Exact dimer ground states of a spin-½ chain with two dimers per cell

Each cell n ∈ ℤ has spins aₙ, bₙ, cₙ and dₙ of length ½ (ħ = 1), in that order. With Tₙ = aₙ + bₙ and Uₙ = cₙ + dₙ,

H = D + λV, D = Σₙ [0.5 Tₙ² + 0.5 Uₙ²], V = Σₙ [cₙ·Tₙ₊₁ + 2 dₙ·Tₙ + dₙ·Uₙ₊₁ + bₙ₊₁·Uₙ].

Singlets on these dimers have energy 0. Bracket the range −λ₋ ≤ λ ≤ λ₊ in which no state is lower.

Bounds are rounded outwards (lower ones down, upper ones up). Percentages come from the printed bounds.

If C is a spin, or a sum of spins, outside a dimer of total spin T, and has length at most ℓ, then −r T²/2 ≤ C·T ≤ ℓ T²/2, with r = 1 for ℓ = ½ and ℓ + 1 otherwise, the triplet being the worst case. H ≥ 0 as long as each dimer's term in D pays for its terms in λV.

For λ > 0, the terms of V, grouped by dimer, obey (cₙ₋₁ + dₙ)·Tₙ + dₙ·Tₙ ≥ −(2 + 1) Tₙ²/2 and (dₙ₋₁ + bₙ₊₁)·Uₙ ≥ −2 Uₙ²/2, so λ₊ ≥ 1/3. H is also the sum of the translates of

(1/3) T₂² + (1/6) T₃² + 0.5 U₂² + λ[c₂·T₃ + 2 d₂·T₂ + d₁·U₂ + b₃·U₂],

which on d₁…b₃ first turns negative at |λ| = 0.4330 for total spin ½, 0.4381 for 3/2 and 1.1437 for 5/2 (and no sooner for any other), so λ₊ ≥ 0.433.

Any state with ⟨λV⟩ < 0 wins once |λ| > ⟨D⟩/|⟨V⟩|. Trial states that gained little or nothing are left out. As a product state that repeats every cell, couple a₁ with d₁ to a singlet, so that ⟨a₁·d₁⟩ = −3/4; likewise c₁ with b₂. Per cell this has ⟨D⟩ = 3/2 and ⟨V⟩ = −3, so λ₊ ≤ 1/2. Matrix-product states of bond dimension χ give λ₊ ≤ 1.6025/3.4250 ≤ 0.4679 (χ = 4), 1.5232/3.3137 ≤ 0.4597 (χ = 8) and 1.5152/3.3148 ≤ 0.4572 (χ = 16). The shares printed above for d₁…b₃ are rounded, so its optimized bound below is higher. Sharing each term among its copies in a cluster, equally or optimally, gives these lower bounds on λ₊:

best cluster tried of each length | equal shares | optimized | short of 0.4572 by | time
c₁…d₂ | 0.395 | 0.395 | 14% | 0.03 s
d₁…b₃ | 0.398 | 0.434 | 5.1% | 0.03 s
c₁…b₃ | 0.338 | 0.438 | 4.2% | 0.05 s
d₁…d₃ | 0.354 | 0.445 | 2.7% | 0.09 s
c₁…d₃ | 0.4259 | 0.4489 | 1.8% | 0.2 s
d₁…b₄ | 0.415 | 0.4490 | 1.8% | 1 s
c₁…b₄ | 0.388 | 0.4505 | 1.5% | 5 s

So 0.4505 ≤ λ₊ ≤ 0.4572. The lower bound comes from the row c₁…b₄, and the upper from the state with χ = 16, by separate certificates that are not printed.

For λ < 0, the terms of −V, grouped by dimer, obey −(cₙ₋₁ + dₙ)·Tₙ − dₙ·Tₙ ≥ −(1 + 1/2) Tₙ²/2 and −(dₙ₋₁ + bₙ₊₁)·Uₙ ≥ −Uₙ²/2, so λ₋ ≥ 2/3. H is also the sum of the translates of

0.5 T₂² + (1/3) U₁² + (1/6) U₂² + λ[c₁·T₂ + 2 d₂·T₂ + d₁·U₂ + b₂·U₁],

which on c₁…d₂ first turns negative at |λ| = 0.8204 for total spin 1, 0.7976 for 2 and 0.8000 for 3 (and no sooner for any other), so λ₋ ≥ 0.797.

As a product state that repeats every cell, point a₁, b₁, c₁, d₁ up. Per cell this has ⟨D⟩ = 2 and ⟨V⟩ = 5/2, so λ₋ ≤ 4/5. The shares printed above for c₁…d₂ are rounded, so its optimized bound below is higher. Clusters give these lower bounds on λ₋:

best cluster tried of each length | equal shares | optimized | short of 0.8 by | time
c₁…d₂ | 0.773 | 0.7998 | 0.025% | 0.03 s
b₁…d₂ | 0.773 | 0.7998 | 0.025% | 0.03 s
c₁…b₃ | 0.569 | 0.7998 | 0.025% | 0.05 s
b₁…b₃ | 0.569 | 0.7998 | 0.025% | 0.08 s
c₁…d₃ | 0.770 | 0.7999 | 0.013% | 0.2 s

So 0.7999 ≤ λ₋ ≤ 0.8. The lower bound comes from the row c₁…d₃, by a separate certificate that is not printed.